Raising a lower bound with many small moment matrices: 6 electrons in 4 orbitals of CuCl₄⁻ with its Cu–Cl5 bond stretched to 4.65 Å

CuCl₄⁻, tetrahedral at the metal, with its Cu–Cl5 bond stretched from 2.15 to 4.65 Å. Bond lengths in Å: Cu–Cl2, Cu–Cl3, Cu–Cl4 2.15. We keep 6 electrons in 4 localized RHF/def2-SVP orbitals, and freeze the other 92. Filled in the mean field: 1 = σ(Cu–Cl3), 2 = p(Cl5), 3 = p′(Cl5). Empty: 4 = d(Cu) + p(Cl2) + p(Cl3) + p(Cl4) + p(Cl5).

Let a_p and b_p remove an up and a down electron from orbital p, and E_pq = a_p†a_q + b_p†b_q. Then H = Σ h_pq E_pq + ½ Σ (pq|rs) (E_pq E_rs − δ_qr E_ps) is defined by these rounded integrals, with h_pq = h_qp and (pq|rs) = (qp|rs) = (rs|pq). Any others are set to zero. That can drop small repulsion integrals, apart from their mean field, which we add to h. With that and the rounding, this H is only a model of the active space. Energies are in millihartree.
h11 = −1488, h22 = −1704, h33 = −1646, h44 = −1255, h13 = −21, h14 = 71, h34 = −156
(11|11) = 504, (11|22) = 101, (11|33) = 160, (11|44) = 358, (22|22) = 522, (22|33) = 404, (22|44) = 152, (33|33) = 408, (33|44) = 205, (44|44) = 341
(13|13) = 28, (14|14) = 118, (23|23) = 24, (24|24) = 4, (34|34) = 98
(11|13) = 24, (11|14) = −6, (11|34) = −115, (22|13) = −12, (22|14) = −12, (22|34) = 124, (33|13) = 2, (33|14) = −35, (33|34) = 94, (44|13) = 47, (44|14) = −75, (44|34) = −85
(13|14) = −55, (13|34) = −31, (14|34) = 36, (23|24) = 10

E₀ is the lowest energy of this finite-basis H for 6 electrons with total spin 0. ⟨H⟩ is linear in the moments γ_pq = ⟨E_pq⟩ and Γ(pq|rs) = ⟨E_pq E_rs⟩ − δ_qr γ_ps, the spin-free one- and two-electron reduced density matrices (RDMs). As H is real, we can take the state to be real, with γ_pq = γ_qp and Γ(pq|rs) = Γ(rs|pq) = Γ(qp|sr). Minimizing ⟨H⟩ over all values of the moments that meet a chosen set of necessary conditions is a semidefinite program, and gives a lower bound (the variational 2-RDM method, or bootstrap).

Our operators are the excitations E_pq, the triplet excitations M_pq = √6 b_p†a_q, the singlet pairs S_pq = b_q a_p + b_p a_q, the triplet pairs T_pq = √6 a_q a_p, the hole pairs S† and T†, and c_p = √2 a_p and c†. The square roots only clear fractions. Averaging a state over all directions of its spin leaves γ and Γ unchanged, so we always do so, for trial states too. Then γ and Γ determine the averages of our operators' products. Normal ordering gives
⟨E_pq†E_rs⟩ = δ_pr γ_qs + Γ(qp|rs)
⟨M_pq†M_rs⟩ = 3δ_pr γ_qs − Γ(qp|rs) − 2Γ(qs|rp)
⟨S_pq†S_rs⟩ = Γ(pr|qs) + Γ(ps|qr)
⟨T_pq†T_rs⟩ = Γ(pr|qs) − Γ(ps|qr)
For holes, add 2δ_pq w_rs + 2δ_rs w_pq − δ_ps w_rq − δ_rq w_ps to each Γ(pq|rs), where w = δ − γ.

The N-representability conditions that we impose are:
- Sum rules, two for the number of electrons and one for the total spin: R = Σ γ_pp − 6, R_pq = Σ_r Γ(pq|rr) − 5γ_pq and V_pq = Σ_r Γ(pr|rq) + γ_pq are zero.
- Box bounds: 0 ≤ γ_pp ≤ 2, 0 ≤ Γ(pp|qq) ≤ 4, and any other γ is within ±1 and Γ within ±2.
- ⟨A†A⟩ ≥ 0 for each single operator A above.
- The square O†O has ⟨O†O⟩ ≥ 0 for every real combination O of the operators in a chosen basis, so that their moment matrix ⟨A†B⟩ is positive semidefinite. It has a block for each type of operator, and the constant 1 counts as type E. Complete blocks give the P (S, T), Q (S†, T†) and G (E, M) conditions. With only two holes, Q alone would already be exact.

This H is small enough to diagonalize, so we do that first. To make a trial state, we take the main kets of the exact lowest state, and optimize and round their amplitudes. This trial state, which we don't normalize, gives an upper bound. In its kets, pq creates the singlet pair a_p†b_q† + a_q†b_p†, and pp creates a_p†b_p†.
ψ = 20|11 24 33⟩ − 9|11 23 44⟩ − 7|12 33 44⟩
Its energy is U ≈ −5795.247. The orbitals hold 1.91, 1.00, 1.85 and 1.25 electrons, each rounded separately. By the gap we mean U minus the lower bound, and by a gain or loss a rise or fall of the lower bound. We also solve with complete blocks beforehand, and use that bound and E₀ to judge our progress and decide when to stop.

We start with an empty basis. The bound is then −9650.

Small matrices are cheaper than large ones, so instead of enlarging that basis we now choose small sets of operators of one type, and require each set's own moment matrix to be positive semidefinite. Sets may overlap. A step can start a new set, extend one, or merge two, and its cost is the number of new entries below the diagonal. At each step we look for moves that would rule out the current minimizer, and shortlist them by cheap estimates that use ψ. We try each candidate by solving again, and keep the one that gains most for its cost. Those that we show or work through are picked afterwards: the best of each sort of move, and a random sample of the others. Choices are made before rounding, and ties or very near ties are broken arbitrarily. Gains, losses and computed bounds follow from the rounded gaps, so a very small gain or loss shows as zero. Moments, matrix entries, weights and other diagnostics are each rounded from unrounded values, so they can disagree in the last digits, or show as zero when small. Numbers are computed in floating point unless they are called proved. Proved bounds are rounded outwards, and the windows between them come from the printed numbers. By the minimizer we mean the optimal moments, taken near their analytic centre if they aren't unique.

Steps 1 to 9, showing only what we keep:
step | gap | choice | cost | gain
1 | 3855 | start {S33†, S34†} | 1 | 618
2 | 3237 | start {S23†, S24†} | 1 | 569
3 | 2668 | start {T13†, T14†} | 1 | 319
4 | 2349 | start {E13, E14} | 1 | 338
5 | 2011 | start {S14†, S34†} | 1 | 259
6 | 1752 | start {S11†, S44†} | 1 | 236
7 | 1516 | start {S11†, S14†} | 1 | 227
8 | 1289 | merge {S14†, S34†} and {S11†, S14†} | 1 | 190
9 | 1099 | start {S12†, S24†} | 1 | 210

The dual solution is a certificate: it writes ⟨H⟩ as the bound plus nonnegative terms, such as weighted squares. A term's slack is its value in ψ, so the slacks add up to the gap and show where the bound, or ψ, falls short. In a tight certificate, an operator's square can therefore have a large weight only if the operator nearly annihilates ψ. A certificate's split into squares isn't unique, so squares that we quote in different places can come from different splits.

Step 10. The gap is 889. We try 25 candidates, and show 6.
Terms with most slack, taking at most one from each block: 98(2 + Γ(34|34)) has 196; 72(2 + Γ(14|34)) has 144.
The off-diagonal moments that lower the minimizer's energy most, relative to ψ, are Γ(22|34) = −2 (0.34 in ψ; coefficient 248 in ⟨H⟩, counting every term with this moment), Γ(33|34) = −1.05 (0.34 in ψ; coefficient 188 in ⟨H⟩), Γ(14|44) = 2 (0.26 in ψ; coefficient −150 in ⟨H⟩) and Γ(34|34) = −2 (0.00 in ψ; coefficient 98 in ⟨H⟩).
candidate | a violated O | ⟨O†O⟩ | in ψ | cost | gain
merge {S23†, S24†} and {S12†, S24†} | S12† − S23† | −8.7 | 0.02 | 1 | 27
add S33† to {S11†, S44†} | S33† + S44† | −7.5 | 0 | 2 | 228
start {E14, E43} | E14 + 0.9 E43 | −2.4 | 0.70 | 1 | 74
start {M12, M32} | M12 + M32 | −11 | 0 | 1 | 35
start {S13†, S44†} | S13† + S44† | −7.7 | 0 | 1 | 134
start {S33†, S44†} | S33† + S44† | −7.5 | 0 | 1 | 164
We start {S33†, S44†}.

Step 11. The gap is 725. We try 23 candidates, and show 6.
candidate | a violated O | ⟨O†O⟩ | in ψ | cost | gain
merge {S33†, S34†} and {S11†, S14†, S34†} | S33† + 0.7 S11† − 0.7 S14† | −10 | 0 | 2 | 160
add S13† to {S11†, S44†} | S13† + 0.9 S44† | −6.3 | 0 | 2 | 210
start {M11, M31} | M11 − 0.9 M31 | −9.0 | 0.01 | 1 | 79
start {M13, M34} | M13 + M34 | −10 | 0.7 | 1 | 102
start {M21, M23} | M21 + M23 | −15 | 4.6 | 1 | 56
start {S13†, S44†} | S13† + 0.9 S44† | −6.3 | 0 | 1 | 134
We start {S13†, S44†}.

Step 12. The gap is 591. We try 22 candidates, and show 6.
Slack in each block or other part of the certificate, leaving out any that rounds to zero: box bounds 528, single operators 32, E 16, S† 15.
Terms with most slack: 62(2 − Γ(13|43)) has 124; 44(2 + Γ(11|13)) has 83.
Off the diagonal, the energy is lowered most by Γ(22|34) = −2 (0.34 in ψ; coefficient 248 in ⟨H⟩), Γ(33|34) = −1.24 (0.34 in ψ; coefficient 188 in ⟨H⟩), Γ(14|44) = 2 (0.26 in ψ; coefficient −150 in ⟨H⟩) and Γ(13|41) = 1.53 (−0.34 in ψ; coefficient −110 in ⟨H⟩).
candidate | a violated O | ⟨O†O⟩ | in ψ | cost | gain
merge {S33†, S34†} and {S11†, S14†, S34†} | S33† + 0.7 S11† − 0.7 S14† | −10 | 0 | 2 | 163
add S14† to {S33†, S34†} | S14† − S33† | −7.4 | 0 | 2 | 115
start {M13, M34} | M13 + M34 | −10 | 0.7 | 1 | 102
start {M24, M32} | M24 − 0.9 M32 | −9.4 | 0.74 | 1 | 40
start {S11†, S13†} | S13† + 0.9 S11† | −4.7 | 0 | 1 | 56
start {S14†, S33†} | S14† − S33† | −7.4 | 0 | 1 | 115
We start {S14†, S33†}.

Step 13. The gap is 476. We try 20 candidates, and show 5.
The minimizer has Γ(11|13) = −2 (−0.12 in ψ; coefficient 48 in ⟨H⟩), γ11 = 1.55, γ13 = −0.52, γ33 = 1.39, Γ(11|11) = 1.36, Γ(11|33) = 1.97 and Γ(13|31) = −0.86. For O = S13† + 0.9 S11†,
⟨O†O⟩ = [2 − γ11 − γ33 + Γ(11|33) + Γ(13|31)] + 0.81[4 − 4γ11 + 2Γ(11|11)] + 1.8[2Γ(11|13) − 2γ13] = 0.17 + 0.42 − 5.33 = −4.74, against 0 in ψ.
candidate | a violated O | ⟨O†O⟩ | in ψ | cost | gain
merge {S23†, S24†} and {S12†, S24†} | S12† − S23† | −9.0 | 0.02 | 1 | 36
merge {S11†, S44†} and {S13†, S44†} | S13† + 0.9 S11† | −4.7 | 0 | 1 | 73
start {M11, M31} | M11 − 0.9 M31 | −8.9 | 0.01 | 1 | 75
start {M12, M32} | M12 + M32 | −8.8 | 0 | 1 | 34
start {S11†, S13†} | S13† + 0.9 S11† | −4.7 | 0 | 1 | 57
We start {M11, M31}.

Step 14. The gap is 401. We try 22 candidates, and show 5.
Terms with most slack: 28(2 + Γ(13|13)) has 56; 28(2 + Γ(13|44)) has 49.
The minimizer has Γ(13|13) = −2 (0.00 in ψ; coefficient 28 in ⟨H⟩), γ11 = 1.53, γ33 = 1.34 and Γ(13|31) = −0.77. For O = E13 + E31,
⟨O†O⟩ = [γ33 + Γ(13|31)] + [γ11 + Γ(13|31)] + 2Γ(13|13) = 0.57 + 0.76 − 4.00 = −2.67, against 0.25 in ψ.
candidate | a violated O | ⟨O†O⟩ | in ψ | cost | gain
merge {S11†, S44†} and {S33†, S44†} | S11† + S33† | −7.0 | 0 | 1 | 63
add S22† to {S33†, S34†} | S22† + 0.9 S34† | −6.8 | 0 | 2 | 88
start {E13, E31} | E13 + E31 | −2.7 | 0.25 | 1 | 36
start {M14, M44} | M14 + M44 | −10 | 1.0 | 1 | 15
start {M21, M23} | M21 + M23 | −14 | 4.6 | 1 | 51
We merge {S11†, S44†} and {S33†, S44†}.

Step 15. The gap is 338. We try 21 candidates, and show 6.
candidate | a violated O | ⟨O†O⟩ | in ψ | cost | gain
merge {S23†, S24†} and {S12†, S24†} | S12† − S23† | −8.4 | 0.02 | 1 | 26
add S22† to {S33†, S34†} | S22† + 0.9 S33† | −6.8 | 0 | 2 | 88
start {E24, E32} | E24 + 0.8 E32 | −2.8 | 2.0 | 1 | 38
start {S12†, S23†} | S12† − S23† | −8.4 | 0.02 | 1 | 26
start {S22†, S33†} | S22† + 0.9 S33† | −6.8 | 0 | 1 | 47
start {T12†, T23†} | T12† + T23† | −3.4 | 0 | 1 | 54
We start {T12†, T23†}.

Step 16. The gap is 284.1. We try 19 candidates, and show 8.
Terms with most slack: 28(2 − Γ(12|23)) has 49; 24(2 + Γ(23|23)) has 48; 20(2 + Γ(23|24)) has 40.
candidate | a violated O | ⟨O†O⟩ | in ψ | cost | gain
add S22† to {S33†, S34†} | S22† + 0.9 S33† | −6.8 | 0 | 2 | 88.0
start {E12, E32} | E12 − E32 | −2.9 | 0.02 | 1 | 40.5
start {E23, E42} | E23 + 0.8 E42 | −2.6 | 2.1 | 1 | 38.2
start {E24, E32} | E24 + 0.9 E32 | −3.1 | 2.0 | 1 | 38.1
start {M13, M43} | M13 − 0.9 M43 | −6.8 | 3.5 | 1 | 19.8
start {M14, M44} | M14 + M44 | −10 | 1.0 | 1 | 14.8
start {M23, M42} | M23 − 0.8 M42 | −7.9 | 2.5 | 1 | 38.5
start {S13†, S14†} | S13† − S14† | −1.8 | 0 | 1 | 48.6
We start {S13†, S14†}.

Step 17. The gap is 235.5. We try 21 candidates, and show 9.
Slack by part: box bounds 203, single operators 26, M 2, S† 5.
candidate | a violated O | ⟨O†O⟩ | in ψ | cost | gain
merge {S13†, S44†} and {S13†, S14†} | S14† − 0.8 S44† | −4.0 | 0 | 1 | 23.0
add S22† to {S33†, S34†} | S22† + 0.9 S34† | −6.6 | 0 | 2 | 88.0
start {E12, E32} | E12 − 0.9 E32 | −2.8 | <0.01 | 1 | 45.5
start {E23, E42} | E23 + 0.8 E42 | −2.5 | 2.1 | 1 | 36.3
start {M13, M33} | M13 − 0.9 M33 | −7.0 | 0.01 | 1 | 35.5
start {M23, M42} | M23 − 0.8 M42 | −7.6 | 2.5 | 1 | 37.5
start {M31, M34} | M34 − 0.9 M31 | −9.1 | 0.83 | 1 | 18.7
start {S22†, S33†} | S22† + 0.9 S33† | −6.6 | 0 | 1 | 47.8
start {S22†, S34†} | S22† + 0.9 S34† | −6.6 | 0 | 1 | 39.9
We start {S22†, S33†}.

Step 18. The gap is 187.7. We try 20 candidates, and show 8.
Terms with most slack: 28(2 − Γ(12|23)) has 49; 20(2 + Γ(23|24)) has 40; 9.0(2 + Γ(14|33)) has 23.
The minimizer has Γ(14|33) = −2 (0.53 in ψ; coefficient −70 in ⟨H⟩), γ11 = 1.84, γ14 = 0.48, γ44 = 0.98, Γ(11|33) = 2.08, Γ(13|31) = −0.99, Γ(13|34) = −1.39, Γ(33|44) = 0.71 and Γ(34|43) = 0.21. For O = M34 − 0.9 M31,
⟨O†O⟩ = [3γ44 − 2Γ(33|44) − Γ(34|43)] + 0.81[3γ11 − 2Γ(11|33) − Γ(13|31)] − 1.8[3γ14 − Γ(13|34) − 2Γ(14|33)] = 1.31 + 1.90 − 12.29 = −9.08, against 0.83 in ψ.
candidate | a violated O | ⟨O†O⟩ | in ψ | cost | gain
merge {S33†, S34†} and {S22†, S33†} | S22† + 0.9 S34† | −6.6 | 0 | 1 | 40.2
start {E12, E32} | E12 − 0.9 E32 | −2.8 | <0.01 | 1 | 45.6
start {E23, E42} | E23 + 0.8 E42 | −2.5 | 2.1 | 1 | 36.3
start {M14, M44} | M14 + 0.9 M44 | −9.4 | 0.68 | 1 | 16.1
start {M31, M34} | M34 − 0.9 M31 | −9.1 | 0.83 | 1 | 18.7
start {S13†, S34†} | S13† + 0.9 S34† | −6.3 | 0 | 1 | 16.4
start {S14†, S44†} | S14† − 0.8 S44† | −4.0 | 0 | 1 | 15.9
start {T13†, T34†} | T13† − T34† | −4.1 | 0 | 1 | 14.5
We start {E12, E32}.

Step 19. The gap is 142.1. We try 19 candidates, and show 8.
candidate | a violated O | ⟨O†O⟩ | in ψ | cost | gain
merge {S33†, S34†} and {S22†, S33†} | S22† + 0.9 S34† | −6.6 | 0 | 1 | 40.1
merge {S13†, S44†} and {S13†, S14†} | S14† − 0.9 S44† | −4.5 | 0 | 1 | 23.2
start {E14, E44} | E14 − 0.7 E44 | −1.8 | 0.57 | 1 | 12.0
start {E23, E42} | E23 + 0.8 E42 | −2.6 | 2.1 | 1 | 36.8
start {E24, E32} | E24 + 0.8 E32 | −2.7 | 2.0 | 1 | 36.3
start {M13, M43} | M13 − 0.9 M43 | −7.8 | 3.5 | 1 | 24.1
start {S22†, S34†} | S22† + 0.9 S34† | −6.6 | 0 | 1 | 39.6
start {T12†, T24†} | T12† + T24† | −4.1 | 0 | 1 | 14.5
We merge {S33†, S34†} and {S22†, S33†}.

Step 20. The gap is 102.0. We try 18 candidates, and show 7.
The minimizer has Γ(14|44) = 2 (0.26 in ψ; coefficient −150 in ⟨H⟩), γ11 = 1.81, γ14 = 0.48, γ44 = 1.02, Γ(11|44) = 1.72, Γ(14|41) = −0.75 and Γ(44|44) = 0.56. For O = S14† − 0.9 S44†,
⟨O†O⟩ = [2 − γ11 − γ44 + Γ(11|44) + Γ(14|41)] + 0.81[4 − 4γ44 + 2Γ(44|44)] − 1.8[2Γ(14|44) − 2γ14] = 0.14 + 0.84 − 5.47 = −4.49, against 0 in ψ.
candidate | a violated O | ⟨O†O⟩ | in ψ | cost | gain
merge {S13†, S44†} and {S13†, S14†} | S14† − 0.9 S44† | −4.5 | 0 | 1 | 23.3
start {E12, E42} | E12 + 0.8 E42 | −1.6 | 0.31 | 1 | 10.1
start {E14, E44} | E14 − 0.7 E44 | −1.8 | 0.57 | 1 | 12.1
start {M13, M43} | M13 − 0.9 M43 | −7.8 | 3.5 | 1 | 24.2
start {S13, S34} | S13 + S34 | −4.7 | 3.4 | 1 | 12.1
start {S14†, S44†} | S14† − 0.9 S44† | −4.5 | 0 | 1 | 15.8
start {T13†, T34†} | T13† − T34† | −4.1 | 0 | 1 | 14.5
We start {M13, M43}.

Step 21. The gap is 77.8. We try 22 candidates, and show 6.
Slack by part: box bounds 29, single operators 21, E 1, M 12, S† 15.
Terms with most slack: 8.3(2 − Γ(14|22)) has 14; the square of M13 − 0.51 M43 with weight 6.3 has 11; the square of S12† + 0.93 S24† with weight 17 has 9.
The minimizer has Γ(12|24) = −1.93 (−0.53 in ψ; coefficient 0 in ⟨H⟩), Γ(12|21) = −1.79 (−0.82 in ψ; coefficient 0 in ⟨H⟩), Γ(24|42) = −1.00 (0.51 in ψ; coefficient 4 in ⟨H⟩) and γ22 = 2. For O = E12 + 0.8 E42,
⟨O†O⟩ = [γ22 + Γ(12|21)] + 0.64[γ22 + Γ(24|42)] + 1.6Γ(12|24) = 0.21 + 0.64 − 3.09 = −2.24, against 0.31 in ψ.
candidate | a violated O | ⟨O†O⟩ | in ψ | cost | gain
merge {S11†, S14†, S34†} and {S14†, S33†} | S11† − 0.8 S33† − 0.8 S34† | −1.0 | 0 | 2 | 22.9
add E42 to {E12, E32} | E12 + 0.8 E42 | −2.2 | 0.31 | 2 | 15.9
add S11† to {S22†, S33†, S34†} | S11† − 0.8 S33† − 0.8 S34† | −1.0 | 0 | 3 | 22.9
add T34† to {T13†, T14†} | T13† − T34† | −7.4 | 0 | 2 | 7.8
start {E12, E42} | E12 + 0.8 E42 | −2.2 | 0.31 | 1 | 12.2
start {S22†, S34†, S44†} | S22† + S44† − 0.5 S34† | −9.3 | 0 | 3 | 9.7
We start {E12, E42}.

Steps 22 to 28, showing only what we keep:
step | gap | choice | cost | gain
22 | 65.6 | merge {S11†, S14†, S34†} and {S14†, S33†} | 2 | 23.7
23 | 41.9 | start {S22†, S44†} | 1 | 8.0
24 | 33.9 | merge {S13†, S44†} and {S13†, S14†} | 1 | 6.8
25 | 27.10 | merge {E12, E32} and {E12, E42} | 1 | 3.84
26 | 23.26 | start {T12†, T24†} | 1 | 1.68
27 | 21.58 | add S13† to {S11†, S33†, S44†} | 3 | 8.31
28 | 13.27 | start {S12†, S23†} | 1 | 13.20

We stop here, because little is left to gain in this way. We end with 15 sets and 31 entries, for which the bound is −5795.320 and the gap is 0.073:
set | loss if removed
E13, E14 | 0.000
E12, E32, E42 | 12.86
M11, M31 | 0.000
M13, M43 | 0.000
S23†, S24† | 574
S12†, S24† | 33.7
S22†, S33†, S34† | 88.0
S11†, S14†, S33†, S34† | 419
S22†, S44† | 8.00
S13†, S14†, S44† | 46.0
S11†, S13†, S33†, S44† | 442
S12†, S23† | 13.20
T13†, T14† | 290.5
T12†, T23† | 27.02
T12†, T24† | 1.505
Merging all the sets of each type would take 71 entries and leave a gap of 0.073.

Completing every block, which gives all of P, Q and G, would leave a gap of 0.073. Adding the T1 and T2 conditions as well, ⟨O†O + OO†⟩ ≥ 0 for every cubic O, would leave 0.073.

For a proof in whole numbers, we take the conditions that we chose, and leave out operators or split blocks wherever that loses little. We then search for whole numbers near their sum-of-squares certificate for 10⟨H⟩, by lattice reduction and simulated annealing. Each Gram matrix Z below is given by its lower triangle. It is positive semidefinite, since in Gaussian elimination no pivot is negative, and a zero pivot has only zeros beside it, and so Σ Z_AB ⟨A†B⟩ ≥ 0.

E12: 246
E42: 70 20
E32: −36 −10 6
Pivots: 246, 0.08, 0

S23†: 2501
S24†: 1100 484
Pivots: 2501, 0.19

S12†: 707
S24†: 235 79
Pivots: 707, 0.89

S22†: 908
S34†: 50 456
S33†: 60 402 355
Pivots: 908, 453, 0.32

S14†: 1557
S11†: 300 658
S34†: 238 −275 619
S33†: −155 −296 493 476
Pivots: 1557, 600, 411, 1.5

S22†: 778
S44†: 10 1
Pivots: 778, 0.87

S13†: 845
S14†: −425 473
S44†: 180 −45 47
Pivots: 845, 259, 0.66

S11†: 840
S13†: −57 481
S33†: 366 −167 337
S44†: 295 0 245 216
Pivots: 840, 477, 135, 0.67

S12†: 294
S23†: −219 165
Pivots: 294, 1.9

T14†: 76409
T13†: −865 75554
Pivots: 76409, 75544

T23†: 76382
T12†: 133 75425
Pivots: 76382, 75425

T24†: 75544
T12†: 5 75426
Pivots: 75544, 75426

Sum rules: 451045 R − 75557 R11 + 464 R13 − 700 R14 − 75285 R22 + 277 R33 + 280 R34 + 698 R44 + 75081 V11 + 244 V13 − 620 V14 + 74523 V22 − 573 V33 − 1980 V34 + 478 V44
Subtract the averages of all these from 10⟨H⟩. For example, these coefficients of 10⟨H⟩ split as follows:
γ34: −3120 = −4930 (S†) + 5190 (T†) − 3380 (sum rules)
Γ(11|34): −2300 = −850 (S†) − 1730 (T†) + 280 (sum rules)
Γ(13|31): 280 = 1326 (S†) − 75554 (T†) + 74508 (sum rules)
Γ(14|41): 1180 = 2030 (S†) − 76409 (T†) + 75559 (sum rules)
Γ(14|44): −1500 = −180 (S†) − 1320 (sum rules)
Γ(22|34): 2480 = 2200 (S†) + 280 (sum rules)
Γ(33|34): 1880 = 3580 (S†) − 1700 (sum rules)
Γ(34|43): 980 = 1075 (S†) − 95 (sum rules)
Γ(34|44): −1700 = −1700 (sum rules)
The remainder is −57956 + Γ(44|44), which by the box bounds is at least −57956.
So E₀ ≥ −57956/10. The computed bound was −5795.320, so this shorter proof gives up 0.280.

With the trial state, we have proved −5795.600 ≤ E₀ ≤ −5795.247, a window of 0.353. Our earlier diagonalization gave E₀ ≈ −5795.320, so the lower bound is off by 0.280 and the upper by 0.073.